Weighted cluster bounds for the Hubbard model on the square-octagon lattice at n = 3/4

Spin-½ electrons move on an infinite two-dimensional lattice with sites A, B, C and D in each cell. Each cell's bonds, with the far end's cell offset in brackets, are of two types:
  α (in squares): A–B, A–D, B–C, C–D
  β (between squares): A–C(1,0), B–D(0,1)
Each site has three bonds.

  H = −Σ_bonds t T_ij + Σ_sites U d_i,

with T_ij = Σ_σ (c†_iσ c_jσ + h.c.), n_i = n_i↑ + n_i↓ and d_i = n_i↑ n_i↓. Here t = 1 and U = 1. There are n = 3/4 electrons per site, or 3 per cell, and e is the ground-state energy per site. How well do clusters of 2 to 8 sites, and stars, bound e from below?

Bounds are rounded outwards (lower ones down, upper ones up), and levels are rounded down unless marked “about”. Unless stated otherwise, gaps and percentages come from the printed numbers.

Single bonds. Sharing each site's terms equally among its bonds writes H − μ Σ n_i, with μ = −2.5, as a sum of two-site operators h.
  α, 4 per cell: h = −T_12 + (1/3)(d_1 + d_2) + (5/6)(n_1 + n_2). Its covalent and even ionic singlets form [[5/3, −2], [−2, 2]]. With N = 0 to 4 electrons the lowest levels are 0, −1/6, 11/6 − (1/6)√145 ≥ −0.1736, 11/6 and 4.
  β, 2 per cell: the same h as α.
A cell has ⟨Σ n_i⟩ = 3, so e ≥ [4 × (−0.1736) + 2 × (−0.1736) − 2.5 × 3]/4 = −2.1354.

Stars. Give each site its own terms and half of each of its bonds. Its neighbours then enter through a single orbital 2, with hopping ½√(Σt²).
  Σt² = 3 × 1², so h = −√0.75 T_12 + d_1, with lowest levels 0, −0.5√3 ≥ −0.8661, −1.5533, −0.5 and 1 for N = 0 to 4.
So e ≥ 4 × (−1.5533)/4 = −1.5533.

Upper bounds come from trial states. Uncorrelated sites, filled at random so as to minimize just the on-site terms, have energy 0. A Hartree–Fock state with no appreciable local spins and about equal densities on all sites gives e ≤ −1.2386. Separate strips holding 11/12 of the bonds, in matrix-product states of bond dimension 50, give e ≤ −1.1136. A gap is the distance from a lower bound to −1.2386, relative to the energy 1.2386 gained over the uncorrelated sites.

Anderson's clusters. Averaging a ground state over the lattice's symmetries keeps its energy and gives equivalent terms equal means. All sites are equivalent. So if a cluster operator h has the same total coefficient, for each type of term, as one cell of H − μ Σ n_i, then 4e − 3μ = ⟨h⟩, which is at least the lowest level λ of h over all sectors of particle number and Sᶻ. Each bound has its own best μ, and a cluster's means refer to a mixture of the lowest states of h with the right density. The table gives the lower bound on e when each total is shared equally, and when the shares are optimized. Sites are named by position, so B10 is site B of cell (1,0).
row | sites | shape | bonds | largest sector | equal weights | optimized | gap | seconds
(a) | A00 B00 D01 | path | 1α 1β | 9 | −2.0909 | −1.9544 | 58% | <0.1
(b) | A00 B00 C00 D01 | star | 2α 1β | 36 | −1.6161 | −1.5515 | 25% | 0.1
(c) | A00 B00 C00 D00 D01 | 4-ring, one dangling site | 4α 1β | 100 | −1.6377 | −1.4510 | 17% | 0.2
(d) | A00 B00 C00 D00 D01 C10 | 4-ring, two dangling sites | 4α 2β | 400 | −1.4637 | −1.3980 | 13% | 0.4
(e) | A00 B00 C00 D00 A01 C01 D01 | 4-ring, three dangling sites | 6α 1β | 1225 | −1.5593 | −1.4235 | 15% | 2
(f) | A01 B10 A11 B11 C11 D11 D12 | 4-ring, three dangling sites | 4α 3β | 1225 | −1.4350 | −1.3877 | 12% | 1
(g) | A00 B00 C00 D00 A01 B01 C01 D01 | two 4-rings | 8α 1β | 4900 | −1.6601 | −1.3919 | 12% | 4
(h) | A01 B10 A11 B11 C11 D11 D12 C21 | 4-ring, four dangling sites | 4α 4β | 4900 | −1.4233 | −1.3802 | 11% | 2
With equal weights (c), (e) and (g) each lose to some smaller cluster. Optimized, (d) with 6 sites beats every equal-weight row. At equal size, optimized (h) beats (g) despite having fewer bonds.

Number the sites as listed, from 1. Row (a) has bonds α 12, β 23. Its optimized weights, at μ = −0.61, round to
  h = −4 T_12 − 2 T_23 + 1.2 d_1 + 2.51 d_2 + 0.29 d_3 + 1.04 n_1 + 1.97 n_2 − 0.57 n_3.
With 0, 1, 2, … electrons the lowest levels are about 0.00, −3.25, −5.988, −5.986, −5.75, 1.05, 8.88. The proved minimum gives e ≥ [−5.9879 − 0.61 × 3]/4 ≥ −1.9545. A separate certificate, not shown, has less rounded coefficients, and its own minimum over all particle numbers gives −1.9544.

Row (c) has bonds α 12 14 23 34, β 25. Its optimized weights, at μ = −0.46, round to
  h = −2.78(T_12 + T_23)/2 − 1.22(T_14 + T_34)/2 − 2 T_25 + 0.59(d_1 + d_3)/2 + 2.77 d_2 + 0.12 d_4 + 0.52 d_5 − 0.13(n_1 + n_3)/2 + 0.85 n_2 + 0.32 n_4 + 0.8 n_5.
The levels are about 0.00, −2.35, −4.33, −4.427, −4.423, −4.404, −4.24, −3.12, −1.92, 2.30, 7.68. The proved minimum gives e ≥ [−4.4271 − 0.46 × 3]/4 ≥ −1.4518. A separate certificate with less rounded coefficients gives −1.4510.

Row (d) has bonds α 12 14 23 34, β 16 25. Its optimized weights, at μ = −0.59, round to
  h = −1.58 T_12 − 1.81(T_14 + T_23)/2 − 0.61 T_34 − 2(T_16 + T_25)/2 + 3.54(d_1 + d_2)/2 + 0.18(d_3 + d_4)/2 + 0.28(d_5 + d_6)/2 + 1.01(n_1 + n_2)/2 + 0.42(n_3 + n_4)/2 + 0.93(n_5 + n_6)/2.
The levels are about 0.00, −1.99, −3.68, −3.77, −3.821, −3.823, −3.814, −3.06, −2.28, −0.92, 0.57, 4.36, 8.72. The proved minimum gives e ≥ [−3.8230 − 0.59 × 3]/4 ≥ −1.3983. A separate certificate with less rounded coefficients gives −1.3980.

Row (h) has bonds α 34 36 45 56, β 15 26 38 47. In its certificate, at μ = −0.3, h is the sum over rows of the coefficient times the average of the operators.
operators | equal share | mean at equal shares (uncertified) | optimized coefficient, rounded
d_i, total 4:
  d_1, d_2, d_7, d_8 | 1/2 | 0.05 | 0.42
  d_3, d_4, d_5, d_6 | 1/2 | 0.19 | 3.58
n_i, total 1.2:
  n_1, n_2, n_7, n_8 | 1/2 | 0.59 | 0.24
  n_3, n_4, n_5, n_6 | 1/2 | 0.91 | 0.96
The terms that leave no choice add −4(T_34 + T_36 + T_45 + T_56)/4 − 2(T_15 + T_26 + T_38 + T_47)/4.
The levels are about 0.00, −1.89, −3.61, −3.89, −4.18, −4.40, −4.621, −4.618, −4.593, −4.32, −4.02, −3.11, −2.22, −1.03, 0.15, 3.18, 6.40. The proved minimum gives e ≥ [−4.6207 − 0.3 × 3]/4 ≥ −1.3802. Equal weights let ⟨n_3⟩ exceed ⟨n_1⟩ by 0.32, and the optimum brings both to about 0.75.

Reweighting (h) gains 0.0431, or 23% of its gap at equal weights. By the unrounded bounds of separate runs, reweighting only d_i gives 93% of that gain and only n_i gives 71%.

The gap 0.1416 of (h) splits among the terms of H by the difference of their uncertified means:
term | coefficient per site | mean in the bound | in the best trial state | part of the gap
T_ij on α bonds | −1 | 0.912 | 0.849 | 0.063
T_ij on β bonds | −0.5 | 1.172 | 1.060 | 0.056
d_i | 1 | 0.118 | 0.141 | 0.023

Result: −1.3802 ≤ e ≤ −1.2386, a gap of 11%. The lower bound comes from row (h), as worked above.